A trapped particle with a non-parabolic dispersion

(a) A particle on the line has the energy K + 4x², with ħ = 1 and K = 36p⁴ + 4p², where p is its momentum. Enclose its lowest level, written 4E₀.
(b) As in (a), with K = 36p⁴ + 36p².

Bounds are rounded outwards (lower ones down, upper ones up). Gaps and percentages come from the rounded numbers as printed.

(a) In momentum space the trap acts as the kinetic energy and K as the potential. Renaming p as x and dividing by 4 gives H = −d²/dx² + V. Here V = 9x⁴ + x². The ground state has no node, so work among even states. By symmetry all formulas are written for x > 0.

For real W(x), integrating ‖ψ′ + Wψ‖² by parts gives H = A†A + U, with A = d/dx + W and U = V + W′ − W² (W(0) = 0 leaves no boundary term). As A†A ≥ 0, E₀ ≥ inf U, and a number lies under U if the difference can be written with no negative term.

With W = ax, U = 9x⁴ + (1 − a²)x² + a, and inf U is largest near a = 2.24. For W = 2x,
  W′ = 2 and W² = 4x²
  U = 9x⁴ − 3x² + 2
  U − 7/4 = 9x⁴ − 3x² + 1/4 = 9(x² − 1/6)² ≥ 0
so E₀ ≥ 7/4 = 1.75.

With W = bx² + ax, U = (9 − b²)x⁴ − 2abx³ + (1 − a²)x² + 2bx + a, and inf U is largest near a = 2.15 and b = 0.987. For W = x² + 13x/6,
  W′ = 2x + 13/6 and W² = x⁴ + 13x³/3 + 169x²/36
  U = 8x⁴ − 13x³/3 − 133x²/36 + 2x + 13/6
  U − 53/25 = 8x⁴ − 13x³/3 − 133x²/36 + 2x + 7/150 = (x − 5/8)²(8x² + 17x/3 + 151/2688) + (1675/8064)(x − 69/200)² ≥ 0
so E₀ ≥ 53/25 = 2.12.

Upper bound. The mean energy of any trial state is at least E₀. The state ψ = e^(−ax²/2) has ⟨xⁿ⁺²⟩/⟨xⁿ⟩ = (n + 1)/(2a), and kinetic energy a/2. So ⟨H⟩ = a/2 + 27/(4a²) + 1/(2a), which has a minimum near a = 3.11, and a = 3 gives E₀ ≤ 3/2 + 3/4 + 1/6 = 29/12 < 2.4167.

A more flexible state does better. Take ψ = (1 + 3x²/2)φ with φ = e^(−5x²/2), so that ψ′/φ = −15x³/2 − 2x. Averaging over the normalized φ², ⟨xⁿ⁺²⟩/⟨xⁿ⟩ = (n + 1)/10, so ⟨x²⟩ = 1/10, ⟨x⁴⟩ = 3/100, ⟨x⁶⟩ = 3/200 and ⟨x⁸⟩ = 21/2000. Then
  norm = ⟨9x⁴/4 + 3x² + 1⟩ = 27/400 + 3/10 + 1 = 547/400
  kinetic = ⟨225x⁶/4 + 30x⁴ + 4x²⟩ = 27/32 + 9/10 + 2/5 = 343/160
  potential = ⟨81x⁸/4 + 117x⁶/4 + 12x⁴ + x²⟩ = 1701/8000 + 351/800 + 9/25 + 1/10 = 8891/8000
and E₀ ≤ (343/160 + 8891/8000)/(547/400) = 26041/10940 < 2.3804.

So 2.1200 ≤ E₀ ≤ 2.3804, a gap of 11% of the zero-point energy. Numerically (uncertified) E₀ ≈ 2.37598. On the same scale the lower bounds 1.7500 and 2.1200 miss it by 26% and 11%, and the upper bounds 2.4167 and 2.3804 by 1.7% and 0.19%.

(b) Here V = 9x⁴ + 9x².

With W = ax, U = 9x⁴ + (9 − a²)x² + a, and inf U is largest near a = 3.41. For W = 7x/2,
  W′ = 7/2 and W² = 49x²/4
  U = 9x⁴ − 13x²/4 + 7/2
  U − 16/5 = 9x⁴ − 13x²/4 + 3/10 = 9(x² − 13/72)² + 19/2880 ≥ 0
so E₀ ≥ 16/5 = 3.2.

With W = bx² + ax, U = (9 − b²)x⁴ − 2abx³ + (9 − a²)x² + 2bx + a, and inf U is largest near a = 3.39 and b = 0.628. For W = 3x²/4 + 27x/8,
  W′ = 3x/2 + 27/8 and W² = 9x⁴/16 + 81x³/16 + 729x²/64
  U = 135x⁴/16 − 81x³/16 − 153x²/64 + 3x/2 + 27/8
  U − 27/8 = 135x⁴/16 − 81x³/16 − 153x²/64 + 3x/2 = (135/16)x²(x − 1/2)² + (27/8)x(x − 2/3)² ≥ 0
so E₀ ≥ 27/8 = 3.375.

Upper bound. The state ψ = e^(−ax²/2) has ⟨xⁿ⁺²⟩/⟨xⁿ⟩ = (n + 1)/(2a), and kinetic energy a/2. So ⟨H⟩ = a/2 + 27/(4a²) + 9/(2a), which has a minimum near a = 3.97, and a = 4 gives E₀ ≤ 2 + 27/64 + 9/8 = 227/64 < 3.5469.

A more flexible state does better. Take ψ = (1 + 7x²/8)φ with φ = e^(−21x²/8), so that ψ′/φ = −147x³/32 − 7x/2. Averaging over the normalized φ², ⟨xⁿ⁺²⟩/⟨xⁿ⟩ = 2(n + 1)/21, so ⟨x²⟩ = 2/21, ⟨x⁴⟩ = 4/147, ⟨x⁶⟩ = 40/3087 and ⟨x⁸⟩ = 80/9261. Then
  norm = ⟨49x⁴/64 + 7x²/4 + 1⟩ = 1/48 + 1/6 + 1 = 19/16
  kinetic = ⟨21609x⁶/1024 + 1029x⁴/32 + 49x²/4⟩ = 35/128 + 7/8 + 7/6 = 889/384
  potential = ⟨441x⁸/64 + 1449x⁶/64 + 99x⁴/4 + 9x²⟩ = 5/84 + 115/392 + 33/49 + 6/7 = 2215/1176
and E₀ ≤ (889/384 + 2215/1176)/(19/16) = 79001/22344 < 3.5357.

So 3.3750 ≤ E₀ ≤ 3.5357, a gap of 4.5% of the zero-point energy. Numerically (uncertified) E₀ ≈ 3.53434. On the same scale the lower bounds 3.2000 and 3.3750 miss it by 9.5% and 4.5%, and the upper bounds 3.5469 and 3.5357 by 0.36% and 0.038%.